Entropy of a five-state model with exclusions on the square lattice

Each site of the infinite square lattice is in one of the states a, b, c, d, e. Nearest neighbours may not form the pairs bd, be, cc, cd, ce or ee, in either order. All allowed configurations have weight 1. Bound κ = lim Z^(1/N), where Z sums these weights on a rectangle of N sites with free boundaries. The entropy per site is ln κ.

Bounds are rounded outwards (lower ones down, upper ones up). Gaps and percentages come from the printed numbers.

Let λₙ and μₙ be the growth factors of Z per row on an open strip and on a cylinder, with rows of n sites. Building Z column by column instead uses a matrix S that is symmetric, because the weights are mirror symmetric. Rayleigh's principle for S, with half of a strip as trial vector, gives κ^(n−m) ≥ λₙ/λₘ for odd m < n, and tr Sⁿ gives κⁿ ≤ μₙ for even n (Calkin–Wilf).

Each growth factor is the top eigenvalue of a transfer matrix T. Rows equivalent under spatial symmetry or exchanging b with d and c with e form one class. Entry (i, j) sums the weights of all rows of class j that can follow one of class i. Rows that are forbidden, or that nothing can follow, are left out.

Strip of 1, on a, b, c: T = [1 2 2; 1 1 1; 1 1 0] has the characteristic factor x² − 3x − 1, so λ₁ = (3 + √13)/2 ≈ 3.3028.
Strip of 2, on aa, ab, ac, bb, bc: T = [1 4 4 2 4; 1 3 3 1 2; 1 3 2 1 1; 1 2 2 1 2; 1 2 1 1 1] has the characteristic factor x⁴ − 8x³ − 10x² + 8x + 5, so λ₂ ≈ 9.0050. Closing it changes nothing, so μ₂ = λ₂.
Strip of 3, on aaa, aab, aac, aba, abb, abc, aca, acb, bab, bac, bad, bae, bbb, bbc, bcb, cac, cae, cbc: T = [1 4 4 2 4 4 2 4 2 4 2 4 2 4 2 2 2 2; 1 3 3 2 3 3 2 3 1 2 1 2 1 2 1 1 1 1; 1 3 2 2 3 2 2 3 1 1 1 1 1 1 1 0 0 0; 1 4 4 1 2 2 1 2 2 4 2 4 1 2 1 2 2 1; 1 3 3 1 2 2 1 2 1 2 1 2 1 2 1 1 1 1; 1 3 2 1 2 1 1 2 1 1 1 1 1 1 1 0 0 0; 1 4 4 1 2 2 0 0 2 4 2 4 1 2 0 2 2 1; 1 3 3 1 2 2 0 0 1 2 1 2 1 2 0 1 1 1; 1 2 2 2 2 2 2 2 1 2 0 0 1 2 1 1 0 1; 1 2 1 2 2 1 2 2 1 1 0 0 1 1 1 0 0 0; 1 2 2 2 2 2 2 2 0 0 1 2 0 0 0 0 1 0; 1 2 1 2 2 1 2 2 0 0 1 1 0 0 0 0 0 0; 1 2 2 1 2 2 1 2 1 2 0 0 1 2 1 1 0 1; 1 2 1 1 2 1 1 2 1 1 0 0 1 1 1 0 0 0; 1 2 2 1 2 2 0 0 1 2 0 0 1 2 0 1 0 1; 1 2 0 2 2 0 2 2 1 0 0 0 1 0 1 0 0 0; 1 2 0 2 2 0 2 2 0 0 1 0 0 0 0 0 0 0; 1 2 0 1 2 0 1 2 1 0 0 0 1 0 1 0 0 0] maps (58, 40, 33, 43, 33, 26, 39, 28, 30, 24, 25, 21, 27, 21, 22, 20, 18, 17) to (1444, 993, 813, 1080, 824, 644, 963, 707, 748, 607, 627, 529, 666, 525, 549, 503, 449, 421), so 813/33 ≤ λ₃ ≤ 607/24. Numerically, λ₃ ≈ 24.931.
Cylinder of 3, on aaa, aab, aac, abb, abc, bbb, bbc: T = [1 6 6 6 12 2 6; 1 5 5 4 8 1 3; 1 5 4 4 6 1 2; 1 4 4 3 6 1 3; 1 4 3 3 4 1 2; 1 3 3 3 6 1 3; 1 3 2 3 4 1 2] maps (53, 38, 33, 31, 26, 28, 23) to (1171, 837, 729, 683, 575, 612, 504), so 612/28 ≤ μ₃ ≤ 575/26. Numerically, μ₃ ≈ 22.047.
Cylinder of 4, on aaaa, aaab, aaac, aabb, aabc, abab, abac, abad, abae, abbb, abbc, abcb, acac, acae, acbc, bbbb, bbbc, bcbc: T = [1 8 8 8 16 4 8 4 8 8 16 8 4 4 8 2 8 4; 1 7 7 6 12 3 6 3 6 5 10 5 3 3 5 1 4 2; 1 7 6 6 10 3 5 3 5 5 8 4 2 2 3 1 3 1; 1 6 6 5 10 2 4 2 4 4 8 4 2 2 4 1 4 2; 1 6 5 5 8 2 3 2 3 4 6 3 1 1 2 1 3 1; 1 6 6 4 8 3 6 2 4 4 8 4 3 2 4 1 4 2; 1 6 5 4 6 3 5 2 4 4 6 3 2 2 2 1 3 1; 1 6 6 4 8 2 4 3 6 2 4 2 2 3 2 0 0 0; 1 6 5 4 6 2 4 3 5 2 4 1 2 2 2 0 0 0; 1 5 5 4 8 2 4 1 2 4 8 4 2 1 4 1 4 2; 1 5 4 4 6 2 3 1 2 4 6 3 1 1 2 1 3 1; 1 5 4 4 6 2 3 1 1 4 6 3 1 0 2 1 3 1; 1 6 4 4 4 3 4 2 4 4 4 2 2 2 2 1 2 1; 1 6 4 4 4 2 4 3 4 2 4 0 2 2 2 0 0 0; 1 5 3 4 4 2 2 1 2 4 4 2 1 1 2 1 2 1; 1 4 4 4 8 2 4 0 0 4 8 4 2 0 4 1 4 2; 1 4 3 4 6 2 3 0 0 4 6 3 1 0 2 1 3 1; 1 4 2 4 4 2 2 0 0 4 4 2 1 0 2 1 2 1] maps (59, 43, 37, 34, 28, 35, 30, 28, 25, 30, 25, 24, 26, 23, 21, 27, 22, 18) to (3609, 2601, 2248, 2084, 1731, 2115, 1810, 1694, 1529, 1813, 1508, 1460, 1591, 1387, 1289, 1632, 1327, 1108), so 1387/23 ≤ μ₄ ≤ 1731/28. Numerically, μ₄ ≈ 60.829.

Each eigenvalue lies between a Rayleigh quotient and the largest ratio (Tv)ᵢ/vᵢ of a positive vector (Collatz–Wielandt), and what follows uses those enclosures unrounded, or the exact values. The table takes the best m, and gives the least gap so far in ln κ over the entropy, Δ ≈ 1.02 per site. The times at n = 3 and 5 include finding μₙ.
n | m | κ ≥ | κ ≤ | gap/Δ | time
2 | 1 | 2.7264 | 3.0009 | 9.4% | <0.01 s
3 | 1 | 2.7474 | – | 8.7% | 0.01 s
4 | 3 | 2.7649 | 2.7928 | 0.98% | 0.02 s
5 | 3 | 2.7651 | – | 0.98% | 0.07 s
6 | 5 | 2.7653 | 2.7721 | 0.24% | 0.6 s
7 | 5 | 2.7653 | – | 0.24% | 0.6 s
8 | 7 | 2.7653 | 2.7675 | 0.078% | 17 s

Parity matters here: λ₃/λ₂ = 2.7686 exceeds κ.

Altogether 1.01714 ≤ ln κ ≤ 1.01795. Averaging each interaction independently, like Pauling, gives κ ≈ 5 × (3/5)² = 1.8000, whose logarithm lies 42% of Δ below the lower bound.